Certified bond orders and spin densities of a seven-site cluster with 12 bonds in the Hubbard model

The seven sites have one orbital each, and the 12 bonds are 1–2–3–4–5–6, 1–4, 1–7, 2–5, 2–6, 2–7, 3–6 and 4–7. The Hamiltonian is H = −t Σ hᵢⱼ + U Σ nᵢ↑nᵢ↓, where hᵢⱼ = Σσ (c†ᵢσ cⱼσ + h.c.) hops along a bond. Here t = −1 and U = 3, so energies are in units of |t|.

Consider the lowest state of this finite lattice model with nine electrons and total spin S = Sᶻ = 1/2, or the equal mixture if there are several. We bound its expectation values of 12 local operators X, such as h₃₄, Sᶻ₃, n₃↑n₃↓ and S₁·S₇. A bond's order is ⟨hᵢⱼ⟩/2.

Bounds are rounded outwards (lower ones down, upper ones up). Ratios and percentages come from the printed numbers.

The one-electron levels are −2.665, −1.305, −1, 0, 0.123, 1.321 and 3.526, so nine free electrons leave an open shell, with one in the orbital at 0.123. Site by site, the frontier orbital is (0.21, 0.52, −0.25, −0.70, −0.25, 0.15, 0.21) at 0.123. A Lanczos vector of spin 1/2 over 735 determinants shows that the lowest doublet has ⟨H⟩ ≤ −1.8999, against −1.4335 for the best determinant found, a correlation energy of 0.4664. So that doublet's ⟨X⟩ lies between the least and greatest values over all moments that obey its ceiling on ⟨H⟩, make ⟨A†B⟩ a positive semidefinite matrix, and have ⟨A†Z⟩ = 0 for Z = Σnᵢ − 9 and the total Sᶻ − 1/2 and S⁺. They are also invariant under the four permutations of the sites that preserve H. A and B run over 1, cᵢσ, nᵢ, nᵢ↑nᵢ↓, cᵢ↑cᵢ↓ and the spins Sᵢ and the families below, together with adjoints, spin-rotated images and i ↔ j.

level | added | moments | ⟨H⟩ ≥ | room under the ceiling | room/correlation energy | seconds for all X
1 | nᵢ↓cᵢ↑ on the 7 sites | 233 | −2.4006 | 0.5007 | 107% | 2.4
2 | Sᶻᵢcⱼ↑ + S⁻ᵢcⱼ↓ on the 12 bonds | 639 | −2.1094 | 0.2095 | 45% | 11
3 | Sᶻᵢcₖ↑ + S⁻ᵢcₖ↓ on the 9 pairs i, k two bonds apart; c†ᵢσ cⱼσ′ and cᵢσ cⱼσ′ on the 12 bonds; nᵢcⱼ↑ on the 12 bonds | 1983 | −1.9661 | 0.0662 | 14% | 180
4 | stationarity conditions, ⟨[H, A†B]⟩ = 0, true of any eigenstate, for A and B of the form cᵢ↑ or nᵢ↓cᵢ↑ | 2017 | −1.9621 | 0.0622 | 13% | 170

Each end of each interval on ⟨X⟩ has its own verified certificate.

X | free electrons | level 1 | level 2 | level 3 | level 4 | symmetry-averaged trial state
h₁₂ | −0.667 | [−1.15, 0.05] | [−1.00, −0.13] | [−0.860, −0.253] | [−0.776, −0.351] | −0.382
h₁₄ | −0.795 | [−1.32, −0.10] | [−1.25, −0.35] | [−1.186, −0.520] | [−1.130, −0.612] | −1.107
h₁₇ | −1.481 | [−1.73, −0.57] | [−1.63, −0.92] | [−1.529, −1.106] | [−1.434, −1.188] | −1.254
h₂₃ | −0.569 | [−1.07, −0.05] | [−0.97, −0.25] | [−0.893, −0.399] | [−0.836, −0.481] | −0.817
h₃₄ | −0.579 | [−1.04, 0.15] | [−0.84, 0.01] | [−0.694, −0.093] | [−0.611, −0.169] | −0.200
h₃₄ − h₁₇ | 0.902 | [−0.09, 1.49] | [0.36, 1.34] | [0.623, 1.205] | [0.746, 1.088] | 1.054
Sᶻ₃ | 0.032 | [−0.14, 0.34] | [−0.06, 0.33] | [−0.007, 0.292] | [0.004, 0.287] | 0.281
Sᶻ₆ | 0.011 | [−0.23, 0.35] | [−0.20, 0.24] | [−0.078, 0.110] | [−0.060, 0.072] | −0.045
n₃↑n₃↓ | 0.582 | [0.03, 0.65] | [0.11, 0.58] | [0.149, 0.537] | [0.174, 0.504] | 0.186
n₄↑n₄↓ | 0.208 | [0.01, 0.77] | [0.08, 0.66] | [0.138, 0.574] | [0.184, 0.512] | 0.484
S₁·S₂ | −0.037 | [−0.58, 0.56] | [−0.18, 0.05] | [−0.106, 0.008] | [−0.094, 0.002] | −0.013
S₁·S₇ | −0.205 | [−0.62, 0.62] | [−0.47, −0.07] | [−0.391, −0.148] | [−0.347, −0.180] | −0.217

Level 2 proves that ⟨h₃₄⟩ > ⟨h₁₇⟩ and that the interaction lowers ⟨n₃↑n₃↓⟩. No level proves that the interaction lowers ⟨S₁·S₇⟩ or that the spin density on site 6 is negative, as in the trial state. Subtracting level 4's intervals of h₃₄ and h₁₇ would give [0.577, 1.265], 2.01 times as wide as bounding the difference itself. Stationarity narrows the intervals by 5% for Sᶻ₃ up to 42% for h₁₇.

A worse trial state raises the ceiling. At level 3 the interval for h₁₇ then grows like this:

ceiling raised by | room | interval | width/√room
0 | 0.0662 | [−1.529, −1.106] | 1.6
0.07 | 0.1362 | [−1.608, −1.012] | 1.6
0.2 | 0.2662 | [−1.699, −0.863] | 1.6
1 | 1.0662 | [−1.927, −0.098] | 1.8

From the first row to the third, the width goes as the room to the power 0.49, near the ½ expected if the least energy at fixed ⟨X⟩ is quadratic in ⟨X⟩.